Ground-state bootstrap of a soft mode with two components

On the whole of ℝ², with ħ = 1, H = ½(p_x² + p_y²) + V and
  V = 0.5(x² + y²) + 0.5(x² + y²)² − 0.25(x³ − 3xy²) + 2xy.
Bound the ground energy E₀ on both sides.

Bounds, including derived ones, are rounded outwards (lower ones down, upper ones up). Widths, growth factors and percentages come from the printed numbers, and keep two significant digits.

Expanded, V = 0.5x⁴ + x²y² + 0.5y⁴ − 0.25x³ + 0.75xy² + 0.5x² + 2xy + 0.5y². The partial derivatives of V are
  V_x = 2x³ + 2xy² − 0.75x² + 0.75y² + x + 2y
  V_y = 2x²y + 2y³ + 1.5xy + 2x + y
Stationarity, ⟨[H, O]⟩ = 0, gives
  O = xp_x: ⟨p_x²⟩ = 2⟨x⁴⟩ + 2⟨x²y²⟩ − 0.75⟨x³⟩ + 0.75⟨xy²⟩ + ⟨x²⟩ + 2⟨xy⟩
  O = yp_y: ⟨p_y²⟩ = 2⟨x²y²⟩ + 2⟨y⁴⟩ + 1.5⟨xy²⟩ + 2⟨xy⟩ + ⟨y²⟩
  O = p_x: 2⟨x³⟩ + 2⟨xy²⟩ − 0.75⟨x²⟩ + 0.75⟨y²⟩ + ⟨x⟩ + 2⟨y⟩ = 0
  O = p_y: 2⟨x²y⟩ + 2⟨y³⟩ + 1.5⟨xy⟩ + 2⟨x⟩ + ⟨y⟩ = 0
So E₀ = ⟨ε⟩, with ε = 1.5x⁴ + 3x²y² + 1.5y⁴ − 0.625x³ + 1.875xy² + x² + 4xy + y².

Every state has ⟨O†O⟩ ≥ 0, and the ground state also has ⟨O†[H, O]⟩ ≥ 0, as O cannot lower its energy. For O = ∂_x + W, with a polynomial W, these are ⟨P⟩ ≥ 0 and ⟨N⟩ ≥ 0, where
  P = xV_x + W² − W_x, N = ½V_xx − 2WV_x + 0.5|∇W|², and likewise in the other variables.

From below:
  O = ∂_x + 0.02 + 1.5x + 0.68y − 0.21x² + 0.01xy + 0.12y²: P₁ = 2.0441x⁴ − 0.0042x³y + 1.9497x²y² + 0.0024xy³ + 0.0144y⁴ − 1.38x³ − 0.2556x²y + 1.1236xy² + 0.1632y³ + 3.2416x² + 4.0404xy + 0.4672y² + 0.48x + 0.0172y − 1.4996
  O = ∂_y − 0.06 + 0.68x + 1.5y + 0.04x² + 0.33xy + 0.04y²: P₂ = 0.0016x⁴ + 0.0264x³y + 2.1121x²y² + 0.0264xy³ + 2.0016y⁴ + 0.0544x³ + 0.5688x²y + 2.5444xy² + 0.12y³ + 0.4576x² + 4.0004xy + 3.2452y² − 0.4116x − 0.26y − 1.4964
  ε − 0.5P₁ − 0.5P₂ = 0.47715x⁴ − 0.0111x³y + 0.9691x²y² − 0.0144xy³ + 0.492y⁴ + 0.0378x³ − 0.1566x²y + 0.041xy² − 0.1416y³ − 0.8496x² − 0.0204xy − 0.8562y² − 0.0342x + 0.1214y + 1.498
This equals 1.09 + vᵀGv, where the positive pivots of G's Gaussian elimination show that it is a sum of squares:
  v = (y², xy, x², y, x, 1), G = [0.492, −0.0072, 0.47, −0.0708, 0.021, −0.44; −0.0072, 0.0291, −0.00555, −0.0005, −0.011, −0.003; 0.47, −0.00555, 0.47715, −0.0673, 0.0189, −0.43; −0.0708, −0.0005, −0.0673, 0.0238, −0.0072, 0.0607; 0.021, −0.011, 0.0189, −0.0072, 0.0104, −0.0171; −0.44, −0.003, −0.43, 0.0607, −0.0171, 0.408], pivots ≈ 0.49, 0.029, 0.028, 0.014, 0.0039, 0.0053
Hence E₀ ≥ 1.09.

From above:
  O = ∂_x + 2.4x + 0.14y − 0.15xy − 0.03y²: N₃ = 0.6x⁴y + 0.12x³y² + 0.6x²y³ + 0.12xy⁴ − 9.6x⁴ − 0.785x³y − 9.645x²y² − 0.335xy³ + 0.045y⁴ + 3.6x³ + 0.51x²y − 2.94xy² − 0.09y³ − 1.78875x² − 9.871xy + 0.45305y² − 0.771x − 0.3684y + 3.3898
  O = ∂_y + 0.12x + 2.4y + 0.15x² + 0.03xy: N₄ = −0.6x⁴y − 0.12x³y² − 0.6x²y³ − 0.12xy⁴ − 0.93x³y − 9.69x²y² − 0.48xy³ − 9.6y⁴ − 0.6x³ − 0.78x²y − 7.26xy² + 0.56545x² − 9.831xy − 1.79955y² + 0.858x + 0.0036y + 3.3872
  −ε − 0.2N₃ − 0.2N₄ = 0.42x⁴ + 0.343x³y + 0.867x²y² + 0.163xy³ + 0.411y⁴ + 0.025x³ + 0.054x²y + 0.165xy² + 0.018y³ − 0.75534x² − 0.0596xy − 0.7307y² − 0.0174x + 0.07296y − 1.3554
This equals −1.83 + vᵀGv:
  v = (y², xy, x², y, x, 1), G = [0.411, 0.0815, 0.324, 0.009, 0.0344, −0.398; 0.0815, 0.219, 0.1715, 0.0481, 0.0407, −0.068; 0.324, 0.1715, 0.42, −0.0137, 0.0125, −0.395; 0.009, 0.0481, −0.0137, 0.0653, 0.0382, 0.03648; 0.0344, 0.0407, 0.0125, 0.0382, 0.03466, −0.0087; −0.398, −0.068, −0.395, 0.03648, −0.0087, 0.4746], pivots ≈ 0.41, 0.20, 0.11, 0.036, 0.0091, 0.013
Hence E₀ ≤ 1.83.

Give weight 1 to x and y and weight 2 to each momentum. Both conditions, for all O up to a total weight, and stationarity, for products of two such O, form a semidefinite program in the moments. Its least and greatest ⟨H⟩ bound E₀, and its duals are checked exactly. The width between the bounds is relative to the zero-point energy, E₀ − min V ≈ 1.60.

constraints | free moments | lower | upper | width | seconds
⟨V⟩ with position moments only | 14 | −0.2232 | none | — | 0.01
weight 2, without ⟨O†[H, O]⟩ ≥ 0 | 11 | 1.12 | none | — | 0.02
weight 2 (8 operators) | 15 | 1.12 | 1.75 | 0.39 | 0.04
weight 3 (16 operators) | 33 | 1.3767 | 1.422 | 0.028 | 0.1
weight 4 (30 operators) | 50 | 1.380126 | 1.38055 | 2.7×10⁻⁴ | 0.5
weight 5 (50 operators) | 83 | 1.38014221 | 1.38014298 | 4.8×10⁻⁷ | 3
weight 6 (80 operators) | 113 | 1.38014226 | 1.38014227 | 6.3×10⁻⁹ | 13

Trial states give E₀ ≤ 1.478 (Hartree product) and E₀ ≤ 1.38014227 (44 oscillator states a variable). The bootstrap's upper bound passes the first at weight 3.

With constraints left out at weight 4, each bound's distance from the opposite end of the best interval, [1.38014226, 1.38014227], grows by the factor in brackets:

restriction | lower | upper
no product of two momenta | 1.37994 (×12) | 1.38101 (×2.1)
no O above weight 2 mixes variables | 1.3734 (×410) | 1.413 (×81)
⟨O†O⟩ only without momenta | 1.25 (×8000) | 1.436 (×140)
⟨O†O⟩ only to weight 3 | 1.3780 (×130) | 1.395 (×36)
no O of weight 4 acts on x | 1.37959 (×34) | 1.402 (×54)

The same constraints bound other means. The further columns are uncertified.

mean of | certified at weight 4 | a loose optimum at weight 2, without ⟨O†[H, O]⟩ ≥ 0 | Hartree product state
x | [−0.02531, −0.02441] | −0.021 | −0.0091
y | [0.04879, 0.04977] | 0.074 | 0.0058
x² | [0.31923, 0.31960] | 0.43 | 0.28
y² | [0.32325, 0.32372] | 0.44 | 0.28
xy | [−0.09858, −0.09813] | −0.20 | 0 within 10⁻⁴
x⁴ | [0.27951, 0.27988] | 0.26 | 0.23
p_x² | [0.88514, 0.88548] | 0.75 | 0.89

The variance of x is at least 0.318, so the dipole sum rule makes its polarizability at least 4 × 0.318² ≥ 0.404. A Gaussian with variances 0.28 and 0.28 gives E₀ ≤ 1.487, above the best upper bound by 6.7% of the zero-point energy. The harmonic approximation min V + ½Σω, with min V ≈ −0.223 and ω ≈ 1.57, 2.38, gives 1.752, which is provably too high.